Rydberg blockade on a 29-site patch of the maple-leaf lattice, at detuning Δ = 0

29 atoms sit on a triangular grid of spacing 1 (dots are empty):
   .   .   .   .   1   .
 .   .   2   .   3   4   .
   .   5   6   7   8   9
10  11  12  13  14   .  15
  16  17   .  18  19  20
 .  21  22  23  24  25  26
   .  27  28  29   .   .
A radius of 1.9 blockades 103 pairs. No such pair may be doubly excited. In units of half the Rabi frequency, H = −Σ σˣᵢ − Δk on the allowed configurations, where k counts excited atoms and Δ = 0. Bound the lowest energy E₀.

Bounds, including those on Hψ/ψ, ⟨k⟩ and the cliques' levels, are rounded outwards (lower ones down, upper ones up). Widths come from the printed bounds.

Keeping the blockade only inside the cliques {1,3,4,8}, {2,5,6,12}, {7,13,14,18}, {9,15}, {10,11,16}, {17,21,22,27}, {19,20,25,26}, {23,24,28,29} enlarges the space, which can only lower the energy. Each clique is then a superatom whose drive grows as √size, with lowest level −√4 = −2, −√3 > −1.733 and −√2 > −1.415, so E₀ ≥ −6×2 − 1.733 − 1.415 = −15.148.

Off-diagonal elements are ≤ 0, so E₀ ≥ min Hψ/ψ for any ψ > 0 (Barta). The N(k) configurations with k excitations leave at most F(k) atoms free to be excited. Take ψ = 0.53ᵏ. Then Hψ/ψ (last column) is lowest for an excited set that leaves the most free:
k | N | such a set | its free atoms | F | −k/0.53 − 0.53F ≥
0 | 1 | {} | {1…29} | 29 | −15.37
1 | 29 | {1} | {2,5,6,7,9…29} | 25 | −15.14
2 | 303 | {1,9} | {2,5,6,7,10,11,12,13,16,17,18,19,21…29} | 21 | −14.91
3 | 1449 | {1,9,26} | {2,5,6,7,10,11,12,13,16,17,18,21,22,23,24,27,28,29} | 18 | −15.21
4 | 3353 | {1,2,9,26} | {10,11,13,16,17,18,21,22,23,24,27,28,29} | 13 | −14.44
5 | 3709 | {1,2,9,10,26} | {13,18,21,22,23,24,27,28,29} | 9 | −14.21
6 | 1859 | {1,2,9,10,13,26} | {21,22,24,27,28,29} | 6 | −14.51
7 | 363 | {1,2,9,10,13,24,26} | {21,22,27} | 3 | −14.8
8 | 17 | {1,2,9,10,13,21,24,26} | {} | 0 | −15.1
So this ψ gives E₀ ≥ −15.37. From above, ψ = 0.45ᵏ weights the rows by N×0.2025ᵏ, mostly k = 0 (2.6%), k = 1 (15.3%), k = 2 (32.4%), k = 3 (31.4%), k = 4 (14.7%) and k = 5 (3.3%). The unrounded weights give ⟨k⟩ ≥ 2.515, so E₀ ≤ −(2/0.45)⟨k⟩ ≤ −11.17.

Now let ψ be any function of k. Barta gives E₀ ≥ −14.69 if every ratio r(k) = ψ(k+1)/ψ(k) has F(k)r(k) ≤ 14.69 − k/r(k−1). Rounding each down:
  r(0) = 14.69/29 → 0.506
  r(1) = (14.69 − 1/0.506)/25 → 0.508
  r(2) = (14.69 − 2/0.508)/21 → 0.512
  r(3) = (14.69 − 3/0.512)/18 → 0.49
  r(4) = (14.69 − 4/0.49)/13 → 0.502
  r(5) = (14.69 − 5/0.502)/9 → 0.525
  r(6) = (14.69 − 6/0.525)/6 → 0.543
  r(7) = (14.69 − 7/0.543)/3 → 0.599
and finally 14.69 − 8/0.599 ≈ 1.3 ≥ 0. This is a tridiagonal eigenproblem with squared off-diagonals (k+1)F(k) = 29, 50, 63, 72, 65, 54, 42, 24. Rayleigh's upper bound replaces F(k) by its mean (k+1)N(k+1)/N(k), giving 29, 2²×303/29 ≈ 41.8, 3²×1449/303 ≈ 43.0, 4²×3353/1449 ≈ 37.0, 5²×3709/3353 ≈ 27.7, 6²×1859/3709 ≈ 18.0, 7²×363/1859 ≈ 9.57, 8²×17/363 ≈ 3.00.

Barta's and Rayleigh's bounds, each optimized separately, with parameters counted after symmetry and widths relative to the 11.5667 that driving provably gains:
  ψ(k), from the two tridiagonal eigenvalues (8 parameters): [−14.6821, −11.2159], 30%
  a factor per excited atom (29 parameters, 0.1 s): [−14.6682, −11.4964], 27%
  × a function of k (36 parameters, 0.2 s): [−13.4222, −11.5106], 17%
  × a factor per free atom (64 parameters, 2 s): [−11.9484, −11.5619], 3.3%
  eigenvector (all 11,083 configurations): [−11.5668, −11.5667]

Eigenvectors also give E₀ ≥ −10.8956 at Δ = −0.25 and −12.3068 at 0.25. By concavity in Δ, the ground state's ⟨k⟩ lies between 4(11.5667 − 10.8956) = 2.6844 and 4(12.3068 − 11.5667) = 2.9604.